Delsarte–Yudin and Cohn–Woo three-point bounds for 15 particles on the sphere S³ with the logarithmic repulsion −ln r

N = 15 classical particles lie on the unit sphere in ℝ⁴, and r is the chord between two. The energy E sums −ln r over all 105 pairs, and E₀ is its minimum.

Bounds are rounded outwards (lower ones down, upper ones up). The percentages that pairs and triples leave or close come from the printed bounds, and shares of the slack are rounded so that they add up.

With t = x·y = 1 − r²/2, a pair has f(t) = −½ ln(2 − 2t). The zonal polynomials of S³ are P₁ = t, P₂ = (4t² − 1)/3, P₃ = 2t³ − t, P₄ = (16t⁴ − 12t² + 1)/5, P₅ = (16t⁵ − 16t³ + 3t)/3, … By the addition theorem, each structure factor S_k = 1 + (2/15) Σ_pairs P_k(t) is a sum of squares. For h = Σ c_k P_k,
E = 112.5 c₀ − 7.5 h(1) + Σ_pairs (f − h) + 7.5 Σ_(k≥1) c_k S_k,
so E₀ ≥ 112.5 c₀ − 7.5 h(1) if h ≤ f and c₁, c₂, … ≥ 0.

Where should h touch f? The uniform moments are ⟨t^j⟩ = 0, 1/4, 0, 1/8, 0, … If S₁ to S_m vanished, a particle's 14 partners would have Σ t^j = 15⟨t^j⟩ − 1 = −1, 11/4, −1, 7/8, −1, … up to j = m. Rule m, the Gauss or Radau quadrature for these sums, puts w partners at each root t of a polynomial. As f's derivatives are nonnegative, its Hermite interpolant there is an h ≤ f. Each has c_k ≥ 0, and proves E₀ ≥ 7.5 Σ w f. The last column is the rule's own 1 + Σ w P_(m+1)(t), which no real configuration can make negative. All entries are calculated from the unrounded t and w.
m | polynomial | t (w) | f(t) | lower bound | S_(m+1)
1 | 14t + 1 | −1/14 (14) | −0.3811 | −40.02 | −3.6
2 | (t + 1)(52t − 7) | −1 (2.54), 0.135 (11.46) | −0.6931, −0.2743 | −36.79 | −3.0
3 | 40t² + 12t − 7 | −0.594 (5.76), 0.294 (8.24) | −0.5798, −0.1722 | −35.6986 | −0.30
4 | (t + 1)(42t² + 10t − 7) | −1 (0.3), −0.544 (5.76), 0.306 (7.94) | −0.6931, −0.5639, −0.1638 | −35.6579 | 2.4
At m = 5, 2t³ + 12t² + 3t − 2 has a root outside (−1, 1). Rule 4 has S₆ = 2.6, S₇ = −0.79, S₈ = 0.77, S₉ = 1.1, S₁₀ = 1.4. Imposing S_k ≥ 0 up to k = 18 gives −35.6530.

For an explicit h of degree 4, round the nodes to −1, −0.5, −0.5, 0.3, 0.3 (doubled where h is tangent). Calculated unrounded and shown to 6 decimals, f's divided differences are
order 0: −0.693147, −0.549306, −0.549306, −0.168236, −0.168236
order 1: 0.287682, 0.333333, 0.476338, 0.714286
order 2: 0.091303, 0.178755, 0.297435
order 3: 0.067271, 0.14835
order 4: 0.062368
h = −0.693147 + 0.287682(t + 1) + 0.091303(t + 1)(t + 0.5) + 0.067271(t + 1)(t + 0.5)² + 0.062368(t + 1)(t + 0.5)²(t − 0.3)
= −0.347674 + 0.500929t + 0.266385t² + 0.173297t³ + 0.062368t⁴
= −0.273281 + 0.587578 P₁ + 0.23487 P₂ + 0.086649 P₃ + 0.01949 P₄.
Here f − h = (t + 1)(t + 0.5)²(t − 0.3)² f⁽⁵⁾(ξ)/120 ≥ 0, h(1) = 0.65531 and E₀ ≥ −35.659.

Could real particles follow rule 4? Call its shells A, B, C. The polynomials ℓ_a = Σ ℓ_ak P_k that are 1 on shell a and 0 on the others are 0.14 + 0.4 P₁ + 1.26 P₂, 0.145 − 1.7901 P₁ − 1.9351 P₂, 0.715 + 1.3901 P₁ + 0.6751 P₂. Sums of their products would be uniform averages, so a pair in shell c, at t, would carry 15 Σ ℓ_ak ℓ_bk P_k(t)/n_k − ℓ_a(1)δ_bc − ℓ_b(1)δ_ac triangles with the other sides a and b, where n_k = 1, 4, 9 counts harmonics. The table uses the unrounded t and ℓ, and takes each triangle on one of its sides.
ab on c | Gram determinant | count
AA on A | −4 | −1.26
AB on A | −2.385 | 2.506
AC on A | −0.481 | −1.946
BB on A | −1.185 | −5.46
BC on A | −0.057 | 8.709
CC on A | −0.375 | 1.181
BB on B | −0.211 | 1.32
BC on B | 0.495 | 3.72
CC on B | 0.414 | 3.771
CC on C | 0.776 | 4.168
The count is negative for AA on A, AC on A and BB on A. The count is positive, although a negative determinant forbids the triangle, for AB on A, BC on A, CC on A and BB on B.

For three distinct particles x, y, z let u = x·y, v = x·z, p = y·z − uv and q = (1 − u²)(1 − v²). The zonal polynomials of the azimuths about x become Q₀ = 1, Q₁ = p, Q₂ = (3p² − q)/2, Q₃ = (5p³ − 3pq)/2, Q₄ = (35p⁴ − 30p²q + 3q²)/8, Q₅ = (63p⁵ − 70p³q + 15pq²)/8, … Averaged over triples, M_k[i, j] = 13⟨u^i v^j Q_k⟩ + ⟨u^(i+j) (1 − u²)^k⟩ is positive semidefinite, by the same addition theorem, and the Gram determinant requires q ≥ p². A semidefinite program adds this up to total degree D, and interval arithmetic verifies its bound.
D | moments | nearest shells t (w) with w > 0.06, uncertified | lower bound | seconds
8 | 40 | −0.76 (1.6), −0.48 (4.5), 0.3 (6.5), 0.36 (1.3) | −35.6465 | 0.3
10 | 66 | −0.75 (1.7), −0.5 (4.1), 0.07 (1.1), 0.32 (7), 0.52 (0.1) | −35.63548 | 1.0
12 | 101 | −0.73 (1.8), −0.53 (3.5), −0.24 (0.7), 0.14 (1.5), 0.33 (6.4) | −35.63167 | 2.6
14 | 146 | …, −0.61 (1.8), −0.47 (2.4), 0.002 (1), 0.25 (2.4), 0.35 (4.9) | −35.62844 | 4.4
16 | 203 | …, −0.5 (3.2), −0.17 (0.3), 0.03 (1.1), 0.29 (4), 0.37 (3.1) | −35.627564 | 27

The best of 1000 numerical descents has, numerically, 2 kinds of site (9 + 6). Its pairs lie at t = −0.707 (×18), −1/2 (×24), 0 (×9), 1/4 (×18), 0.354 (×36), where f = −0.6140, −0.5493, −0.3466, −0.2027, −0.1284 (at the unrounded t). Its verified energy gives −35.627564 ≤ E₀ ≤ −35.627105. Random positions average −26.250, so the correlation energy (the amount that the upper bound saves) is 9.377. Pairs alone leave 0.28% of the correlation energy. Triples close 25.1% of that at D = 8, 67.7% at D = 10, 82.4% at D = 12, 94.8% at D = 14 and 98.2% at D = 16, leaving 0.0049%.

At D = 10 the gain over pairs (uncertified) falls to 18% without M₁, 39% without M₂ and 93% without M₃. It stays above 95% without any one of q ≥ p², M₀, M₄ and M₅. At D = 16, S₁ to S₈ are 0, 0, 0.0026, 0.032, 2.7, 1.7, 0.16, 0.62 in the relaxed optimum (where 0 means under 10⁻⁴) and 0, 0, 0.0022, 0.030, 2.7, 1.6, 0.16, 0.66 in the trial. On the trial, the certificate's slack comes from penalized triangles (50%), M₄ (25%), M₂ (19%) and smaller terms (6%). No pair's slack can exceed the gap, so interval bounds on it show that a ground state has every r ≥ 0.56.